Flux 0 or π in the extended Hubbard model on a chain with triangles, hexagons and five sites per cell

Spin-½ electrons move on an infinite one-dimensional lattice with sites A, B, C, D and E in each cell. Each cell's bonds, with the far end's cell offset in brackets, are of four types:
  α: A–B, D–B(1)
  β: A–C, C–D
  γ: B–E, E–B(1)
  δ: E–E(1)
Coordination numbers are 2 for A, C and D, and 4 for B and E.

  H = Σ_bonds [−t T_ij + V n_i n_j] + Σ_sites U d_i,

with T_ij = Σ_σ (c†_iσ c_jσ + h.c.), n_i = n_i↑ + n_i↓ and d_i = n_i↑ n_i↓. Here t = 1, V = 1 and U = 2. In a second model t has the opposite sign on A–C and E–E(1), in every cell. Which has the lower ground-state energy per site e, at n = 4/5, 1, 6/5, 8/5 and 9/5 electrons per site?

Bounds are rounded outwards (lower ones down, upper ones up). Gaps come from the printed numbers.

Only the product of signs around a ring matters. The mean diagonal element of the k-th power of the matrix −t_ij sums closed walks of k steps. For k = 2 to 5 it is 2.8, −1.2, 14.8 and −18 in the first model, and 2.8, 1.2, 14.8 and 18 in the second, so rings of three sites tell them apart.

Lower bounds come from Anderson's argument. In a symmetry-averaged state equivalent terms have equal means, so one cell of H − μ Σ n_i has the same mean as any cluster operator h with the same total coefficient for each type of term. That mean is at least the lowest level of h over all particle numbers, or the sum of these if several clusters share h. The equivalent sites are A ~ D. In the second model the symmetries may change signs of c, so within a type a hopping on a reversed bond counts with a minus sign. The coefficients are optimized on the sites D0 E0 B1 E1 (I) and A0 B0 C0 E0 (II), and then on A0 B0 C0 D0 E0 B1 E1, there with T_ij and S_i·S_j allowed on further pairs (S_i the spin at i), in 2 s a point. Sites are named by position, so B1 is site B of cell 1. Upper bounds are from matrix-product states of bond dimension up to 56. The gap between the two is given relative to the energy that the upper bound gains over uncorrelated sites, filled at random so as to minimize just the on-site terms.

For the first model at n = 6/5, with sites numbered from 1 as listed, the coefficients on four sites, at μ = 5.6, round to
  h on I = −0.17 T_13 − 1.49(T_23 + T_34)/2 − T_24 − 0.1 d_1 + 1.2 d_3 + 2.07(d_2 + d_4)/2 + 0.28 n_1 n_3 + 2.28(n_2 n_3 + n_3 n_4)/2 + n_2 n_4 − 0.15 n_1 − 3.21 n_3 − 5.8(n_2 + n_4)/2.
  h on II = −1.83 T_12 − 2 T_13 − 0.51 T_24 + 4.1 d_1 + 0.8 d_2 + 2 d_3 − 0.07 d_4 + 1.72 n_1 n_2 + 2 n_1 n_3 − 0.28 n_2 n_4 − 11.05 n_1 − 2.39 n_2 − 5.6 n_3 + 0.2 n_4.
With 0, 1, 2, … electrons the lowest levels are about 0.00, −4.67, −8.24, −8.499, −8.504, −8.19, −6.98, −4.53, −0.91 on I; 0.00, −12.02, −20.56, −21.88, −22.374, −22.379, −22.384, −20.52, −17.09 on II. The proved minima give e ≥ [−8.5037 − 22.3844 + 5.6 × 6]/5 ≥ 0.542. A separate certificate, not shown, has less rounded coefficients, and its own minima over all particle numbers give 0.544.

For the second, the coefficients on four sites, at μ = 4.91, round to
  h on I = −0.71 T_13 − 1.95(T_23 + T_34)/2 + T_24 + 0.29 d_1 + 1.07 d_3 + 2.01(d_2 + d_4)/2 + 0.48 n_1 n_3 + 2.05(n_2 n_3 + n_3 n_4)/2 + n_2 n_4 − 1.09 n_1 − 2.85 n_3 − 4.94(n_2 + n_4)/2.
  h on II = −1.29 T_12 + 2 T_13 − 0.05 T_24 + 3.71 d_1 + 0.93 d_2 + 2 d_3 − 0.01 d_4 + 1.52 n_1 n_2 + 2 n_1 n_3 − 0.05 n_2 n_4 − 8.73 n_1 − 2.06 n_2 − 4.91 n_3 + 0.03 n_4.
The levels are about 0.00, −3.84, −6.71, −8.39, −9.431, −9.436, −9.00, −5.14, −0.27 on I; 0.00, −9.77, −16.50, −17.070, −17.105, −17.107, −17.115, −14.92, −10.83 on II. The proved minima give e ≥ [−9.4362 − 17.1153 + 4.91 × 6]/5 ≥ 0.581. A separate certificate with less rounded coefficients gives 0.583.

The table's other lower bounds, including all those on 7 sites, come from separate certificates that are not shown. Unless stated otherwise, what follows uses the better lower bound in each row.
n | model | lower bound, 4 sites | lower bound, 7 sites | upper bound | uncorrelated sites | gap
4/5 | first | −0.982 | −0.717 | −0.494 | 0.896 | 16%
4/5 | second | −0.788 | −0.600 | −0.401 | 0.896 | 15%
1 | first | −0.395 | −0.213 | 0.034 | 1.400 | 18%
1 | second | −0.244 | −0.115 | 0.115 | 1.400 | 18%
6/5 | first | 0.544 | 0.737 | 0.953 | 2.416 | 15%
6/5 | second | 0.583 | 0.779 | 0.990 | 2.416 | 15%
8/5 | first | 3.403 | 3.446 | 3.505 | 4.784 | 4.6%
8/5 | second | 3.151 | 3.292 | 3.393 | 4.784 | 7.3%
9/5 | first | 5.331 | 5.337 | 5.360 | 6.136 | 3.0%
9/5 | second | 5.065 | 5.073 | 5.208 | 6.136 | 15%

The second energy minus the first lies, at
  n = 4/5: between −0.600 + 0.494 = −0.106 and −0.401 + 0.717 = 0.316, so these bounds do not decide. The trial energies differ by 0.093.
  n = 1: between −0.115 − 0.034 = −0.149 and 0.115 + 0.213 = 0.328, so these bounds do not decide. The trial energies differ by 0.081.
  n = 6/5: between 0.779 − 0.953 = −0.174 and 0.990 − 0.737 = 0.253, so these bounds do not decide. The trial energies differ by 0.037.
  n = 8/5: between 3.292 − 3.505 = −0.213 and 3.393 − 3.446 = −0.053, so the second model is lower.
  n = 9/5: between 5.073 − 5.360 = −0.287 and 5.208 − 5.337 = −0.129, so the second model is lower.
The 4-site bounds already decide n = 8/5 and 9/5.